Band bottom of a tetragonal array of quantum dots with space group P4/nmm

A particle in the infinite continuum has H = −∇²/(4π²) + V. The cell is spanned by perpendicular vectors of lengths 1, 1 and 1.5. With centres in fractional coordinates, V = −4 in balls of radius 0.35 centred at (1/4, 1/4, 0.6) and (3/4, 3/4, 0.4); and V = 0 elsewhere. Bound its least energy E₀.

Bounds are rounded outwards (lower ones down, upper ones up), and each term in a sum's upper bound is rounded up. Percentage widths come from the printed numbers.

The balls fill f = 2×(4π/3)×0.35³/1.5 ≈ 0.2395 of the cell. So ⟨V⟩ ≈ −0.958, its variance is σ² ≈ 2.914, and −4 ≤ E₀ ≤ −0.95. Wave vectors are listed in the reciprocal basis, so exp(2πi G·r) is periodic for integers G = (h, j, l), and |G|² = h² + j² + (4/9)l². The ground state is periodic, and every wave but the constant has kinetic energy t = |G|² ≥ 4/9. Temple's bound fails, since 4/9 − 4 doesn't exceed ⟨V⟩. Capping all those t at 4/9 lowers H to 4/9 + V minus 4/9 times the projector on the constant. So E is a lower bound if 4/9 + V − E is positive, with harmonic mean at least 4/9. At E = −3.68 that mean is 1/(0.2395/(4/9 − 0.32) + 0.7605/(4/9 + 3.68)) ≈ 0.474.

The Fourier coefficients are V(G) = V f F S, where F = 3(sin x − x cos x)/x³ at x = 2π|G| × radius, and S is the mean of exp(−2πi G·r) over the centres. Let w sum |V(G)|² over a set of equivalent G, so that by Parseval the w total σ². Among the first shells, it vanishes for (1, 0, 0). Off the constant, H ≥ t − 4, so by the Schur complement any E below −32/9 with Σ w/(t − 4 − E) ≤ ⟨V⟩ − E is a lower bound. Try E = −3.94, with F and w calculated from unrounded values:

G | count | t | x | F | S | w | w/(t − 0.06) ≤
(0, 0, 1) | 2 | 4/9 | 1.47 | 0.801 | −0.809 | 0.7704 | 2.004
(1, 0, 1) | 8 | 13/9 | 2.64 | 0.455 | 0.588 | 0.5247 | 0.379
(0, 0, 2) | 2 | 16/9 | 2.93 | 0.366 | 0.309 | 0.0235 | 0.014
(1, 1, 0) | 4 | 2 | 3.11 | 0.313 | −1 | 0.3599 | 0.186
(1, 1, 1) | 8 | 22/9 | 3.44 | 0.221 | 0.809 | 0.2349 | 0.099
(1, 0, 2) | 8 | 25/9 | 3.67 | 0.163 | −0.951 | 0.1762 | 0.065
(1, 1, 2) | 8 | 34/9 | 4.27 | 0.035 | −0.309 | 0.000852 | 0.001

The remaining 0.824, or 28% of σ², has t ≥ 4 and adds at most 0.210. The total, 2.958, is under ⟨V⟩ − E ≥ 2.982, so E₀ ≥ −3.94, which is worse than −3.68.

In real space, cut out a ball of radius 0.384 around each dot, with a free (Neumann) wall, which can only lower the energy. These don't overlap, and H ≥ 0 between them. At E = −3.27 the radial solution sin(qr)/r has q ≈ 5.3684, no node, and u′/u ≈ −4.57 at r = 0.35. The outer solution, with decay rate 11.36 and no slope at the wall, has the lower value −4.58 there. Joined, they make a positive u with Hu ≥ Eu, so E₀ ≥ −3.27, which is better than −3.68.

Now keep all waves below t = Λ, and write [g] for a function's matrix in them. Schur's bound subtracts ([V²] − [V]²)/(Λ − 4 − E) from [V]. Capping the kinetic energy at Λ replaces [V] by [1/(Λ + V − E)]⁻¹ − Λ + E, since a positive g is at least [1/g]⁻¹. Either way, E is a lower bound if t plus that matrix has no eigenvalue below E.

waves | Λ | Ritz (upper) | Schur | capped | width/(⟨V⟩ − E₀) | time
1 | 4/9 | −0.95 | −4.41 | −3.68 | 150% | 4 ms
17 | 2 | −2.28 | −3.94 | −3.08 | 44% | 4 ms
45 | 4 | −2.71 | −3.06 | −2.90 | 10% | 5 ms
145 | 76/9 | −2.753 | −2.849 | −2.823 | 3.8% | 24 ms
375 | 16 | −2.774 | −2.803 | −2.799 | 1.4% | 0.2 s
1009 | 265/9 | −2.7802 | −2.7906 | −2.7899 | 0.53% | 2.4 s

So −2.7899 ≤ E₀ ≤ −2.7802. The table's percentages take ⟨V⟩ − E₀ as 1.8222. From 145 waves on, the width falls about as Λ^−1.6. The Ritz state has kinetic energy 0.81, and 90% of its weight in the balls, which fill 24%.

Second-order perturbation theory has Σw/t ≈ 1.733 + 0.363 + 0.013 + 0.180 + 0.096 + 0.063 + 0.0002, plus at most 0.206. Its energy, in [−3.62, −3.40], is provably too low.

At other strengths:

V scaled by | ⟨V⟩ | capped, one wave | E₀ from 375 waves
−1 | 0.96 | 0.09 | [0.217, 0.222]
0.25 | −0.24 | −0.71 | [−0.417, −0.413]
1 | −0.96 | −3.68 | [−2.799, −2.774]
4 | −3.83 | −15.67 | [−14.428, −14.343]